The occupation of 14a′ in SiH₂Cl⁻ from energy bounds alone

SiH₂Cl⁻ has the mirror plane yz, with z pointing from Si to Cl and the SiH₂ bisector tilted by ω from −z towards +y. It has Si–H = 1.56 Å, Si–Cl = 2.28 Å, ∠HSiH = 91° and ω = 81°. Ĥ is the Coulomb Hamiltonian of 12 electrons (22 more are frozen) in 9 orbitals: 10a′² 11a′² 3a″² 12a′² 4a″² 13a′² of Hartree–Fock (RHF) in aug-cc-pVDZ, and the 3 virtual combinations closest to the STO-3G space. Its rounded integrals define a finite-basis problem, not the continuum one. Energies are in mEh, with totals counted from E(RHF) = −749.639 Eh. The Fock levels are 10a′ −470 (53% on Si), 11a′ −286 (70% on Cl), 3a″ −278 (56% on Cl), 12a′ −254 (93% on Cl), 4a″ −218, 13a′ −101 (77% on Si), 14a′ 463 (82% on Si), 5a″ 594 (67% on Si) and 15a′ 697 (59% on Si). Percentages are uncertified weights of orbitals on sets of like atoms and, below, of vectors in excitations i → a of the RHF determinant (only the largest are listed).

ψ is the lowest of 1292 ¹A′ states (in Cs), and A is the occupation of 14a′, the number of electrons in that orbital. Operators are projected on these states. Enclose ⟨A⟩ in ψ from the concavity of the lowest energy of Ĥ + λA, using a sharp floor under the second level and these trial states, found anew at each λ in fixed orbitals: Ritz vectors in the Hartree–Fock determinant's Krylov spaces. Bounds are rounded outwards. Widths are taken from the printed bounds; other table entries, intermediate steps and diagnostics use unrounded values.

As exceptions, the worked example's bounds on ⟨A⟩, its δ, each λ* and ratios quoted in the text come from the printed numbers. The Ritz bound U is rounded up, and Temple's L down.

The RHF value is 0. A's spectrum lies between A₋ = 0 and A₊ = 2. With ψ as a trial state, the lowest ¹A′ level of Ĥ + λA obeys E₀(λ) ≤ E₀(0) + λ⟨A⟩. So ⟨A⟩ is enclosed by a Ritz bound U ≥ E₀(0) and Temple's L = E − σ²/(β − E) ≤ E₀(±λ), where E and σ are a trial state's mean energy and spread. β is the second level (at λ = 0, 94% 13a′ → 14a′) rounded down, and is proved by an untimed Cholesky factorization after lifting the lowest state. λ is in mEh.

Krylov 6 (6 functions) has U = −34.030. At λ = 50, L = −33.3159 − 4.9855²/(311 + 33.3159) ≈ −33.389, so ⟨A⟩ ≥ (−33.389 + 34.030)/50 ≈ 0.0128. At λ = −50, L = −34.8962 − 7.0684²/(210 + 34.8962) ≈ −35.101, so ⟨A⟩ ≤ (−34.030 + 35.101)/50 ≈ 0.0215.
λ | E | σ | β | L | ⟨A⟩
−200 | −39.239 | 18.2 | 59 | −42.618 | ≤ 0.0430
−100 | −35.973 | 9.26 | 160 | −36.411 | ≤ 0.0239
−50 | −34.896 | 7.07 | 210 | −35.101 | ≤ 0.0215
−20 | −34.356 | 6.18 | 241 | −34.495 | ≤ 0.0233
−10 | −34.190 | 5.94 | 251 | −34.314 | ≤ 0.0284
0 | −34.030 | 5.72 | 261 | −34.142 | –
10 | −33.877 | 5.53 | 271 | −33.978 | ≥ 0.0052
20 | −33.729 | 5.36 | 281 | −33.821 | ≥ 0.0104
50 | −33.316 | 4.99 | 311 | −33.389 | ≥ 0.0128
100 | −32.714 | 4.68 | 361 | −32.770 | ≥ 0.0126
200 | −31.752 | 4.71 | 461 | −31.797 | ≥ 0.0111

Summed over excited states, the uncertified curvature −E₀″(0) is χ = 2×0.0664²/641 (75% 13a′² → 14a′²) + 2×0.0349²/722 (59% 12a′ 13a′ → 14a′²) + 2×0.0435²/926 (23% 10a′ 13a′ → 14a′²) + 2×0.0660²/970 (16% 10a′ 13a′ → 14a′²) + … ≈ 6.19×10⁻⁵. If the uncertainty δ = U − L(0) = 0.112 and χ stayed constant, ±λ would give a width of 2δ/λ + χλ, which is least, 0.0074, at λ* = √(0.224/(6.19×10⁻⁵)) ≈ 60. Of the actual 0.0087, rounding aside, about 55% comes from the errors of L, 37% from curvature and the rest from the error of U. Upper bounds E cannot replace L: doing so at λ = ±2 would claim [0.015587, 0.015707], and miss the true 0.015768.

For each trial space, trying round λ in a range set by λ*, the excitation gap and A's spread, and with the width in units of 0.0158, the distance from RHF's 0 to the uncertified true 0.0158:
trial | dimension | ms each | δ | λ* | best λ tried | lower | upper | width
RHF | 1 | <0.1 | 160 | 2300 | 2000, −100 | A₋ | A₊ | 130
Krylov 2 | 2 | 1 | 11 | 600 | 500, −100 | A₋ | 0.22 | 14
Krylov 4 | 4 | 3 | 0.67 | 150 | 200, −100 | 0.009 | 0.037 | 1.8
Krylov 6 | 6 | 4 | 0.11 | 60 | ±50 | 0.0128 | 0.0215 | 0.55
Krylov 8 | 8 | 5 | 0.021 | 26 | ±20 | 0.0142 | 0.0177 | 0.22
Krylov 12 | 12 | 8 | 0.00040 | 3.6 | ±5 | 0.01553 | 0.01601 | 0.030

From Krylov 6 to Krylov 12, δ shrinks 280-fold and the width 18-fold. The largest changes of occupation from RHF are 4a″ −0.013, 13a′ −0.015, 14a′ +0.016, 5a″ +0.023 and 15a′ +0.020 (uncertified).

Varying Si–H, with new orbitals, Krylov 12 gives:
Si–H | RHF value | β − U | δ | λ | lower | upper
1.40 Å | 0 | 293 | 0.00038 | ±5 | 0.01453 | 0.01498
1.56 Å | 0 | 295 | 0.00040 | ±5 | 0.01553 | 0.01601
1.80 Å | 0 | 294 | 0.0011 | ±5 | 0.01716 | 0.01795
2.10 Å | 0 | 286 | 0.0033 | 10, −5 | 0.0361 | 0.0382
2.50 Å | 0 | 217 | 0.012 | ±10 | 0.0675 | 0.0737

So ⟨A⟩ rises at each step from 1.40 Å to 2.50 Å.